Bounds from concavity in the Hubbard model on the dimerized chain at n = 1

Spin-½ electrons move on an infinite one-dimensional lattice with sites A and B in each cell. Each cell's bonds, with the far end's cell offset in brackets, are of two types:
  α (strong): A–B, with t = 1
  β (weak): B–A(1), with t = 0.8
Each site has two bonds.

  H = −Σ_bonds t T_ij + Σ_sites (U/2) q_i²,

with T_ij = Σ_σ (c†_iσ c_jσ + h.c.) and q_i = n_i − 1. Here U = 2. There is n = 1 electron per site, and e is the ground-state energy per site. Let x = 0.8 be the hopping on the β bonds. What do energy bounds at other values of x prove about w = ⟨∂H/∂x⟩ per site, in any ground state at x = 0.8?

Bounds on e and w are rounded outwards (lower ones down, upper ones up). Gaps come from the printed numbers.

Here w = −0.5⟨T_ij on β bonds⟩, averaged over equivalent terms. The ground state at x = 0.8 is a trial state at any other x, so e(x) ≤ e(0.8) + (x − 0.8)w. A lower bound at a larger x therefore limits w from below, and one at a smaller x from above.

Lower bounds come from Anderson's argument. In a symmetry-averaged state equivalent terms have equal means, so one cell of H has the same mean as any cluster operator h with the same total coefficient for each type of term. That mean is at least the lowest level of h over all particle numbers. All sites are equivalent. The coefficients are optimized on the sites A0 B0 A1 B1, and then on A0 B0 A1 B1 A2 B2 A3 B3, there with T_ij and S_i·S_j allowed on further pairs (S_i the spin at i), in 6 s a point. Sites are named by position, so B1 is site B of cell 1. Upper bounds are from matrix-product states of bond dimension up to 56. The gap between the two is given relative to the energy that the upper bound gains over uncorrelated sites, filled at random so as to minimize just the on-site terms. These have energy 0.

At x = 0.8, with sites numbered from 1 as listed, the coefficients on four sites round to
  h = −(T_12 + T_34)/2 − 0.8 T_23 + 0.28(q_1² + q_4²)/2 + 1.72(q_2² + q_3²)/2.
With 0, 1, 2, … electrons the lowest levels are about 2.00, 0.19, −1.10, −1.45, −1.711, −1.45, −1.10, 0.19, 2.00. The proved minimum gives e ≥ −1.7108/2 = −0.8554.

At x = 1.6, the coefficients on four sites round to
  h = −(T_12 + T_34)/2 − 1.6 T_23 + 0.13(q_1² + q_4²)/2 + 1.87(q_2² + q_3²)/2.
The levels are about 2.00, −0.63, −2.54, −2.74, −2.879, −2.74, −2.54, −0.63, 2.00. The proved minimum gives e ≥ −2.8794/2 = −1.4397.

The table's other lower bounds, including all those on 8 sites, come from separate certificates that are not shown. Unless stated otherwise, what follows uses the better lower bound in each row.
x | lower bound, 4 sites | lower bound, 8 sites | upper bound | gap
0 | −0.6181 | −0.6181 | – | –
0.2 | −0.6327 | −0.6259 | – | –
0.4 | −0.6773 | −0.6505 | −0.6496 | 0.14%
0.6 | −0.7524 | −0.6958 | – | –
0.8 | −0.8554 | −0.7687 | −0.7535 | 2.0%
1.2 | −1.1230 | −1.0121 | – | –
1.6 | −1.4397 | −1.3341 | −1.3217 | 0.94%
2.4 | −2.1420 | −2.0564 | – | –
3.2 | −2.8868 | −2.8174 | – | –

The chords from x = 0.8 are:
  to 0: w ≤ (−0.7535 + 0.6181)/0.8 ≤ −0.169
  to 0.2: w ≤ (−0.7535 + 0.6259)/0.6 ≤ −0.212
  to 0.4: w ≤ (−0.7535 + 0.6505)/0.4 ≤ −0.257
  to 0.6: w ≤ (−0.7535 + 0.6958)/0.2 ≤ −0.288
  to 1.2: w ≥ (−1.0121 + 0.7535)/0.4 ≥ −0.647
  to 1.6: w ≥ (−1.3341 + 0.7535)/0.8 ≥ −0.726
  to 2.4: w ≥ (−2.0564 + 0.7535)/1.6 ≥ −0.815
  to 3.2: w ≥ (−2.8174 + 0.7535)/2.4 ≥ −0.860
So −0.647 ≤ w ≤ −0.288, from x = 1.2 and 0.6. The trial state has −0.372 (uncertified). With four sites the range is −0.858 to −0.201.

At x = 0.4 the best chords go to 0.6 and 0.2: w ≥ (−0.6958 + 0.6496)/0.2 ≥ −0.231 and w ≤ (−0.6496 + 0.6259)/0.2 ≤ −0.118, against −0.162 in the trial state.
At x = 1.6 the best chords go to 2.4 and 1.2: w ≥ (−2.0564 + 1.3217)/0.8 ≥ −0.919 and w ≤ (−1.3217 + 1.0121)/0.4 ≤ −0.774, against −0.873 in the trial state.
Thus w falls by at least 0.543 from x = 0.4 to 1.6. Concavity also fills in the table: e(1) is at least the average of −0.7687 and −1.0121, so at least −0.8904, and at most −0.7535 + 0.2 × (−0.288) ≤ −0.8111.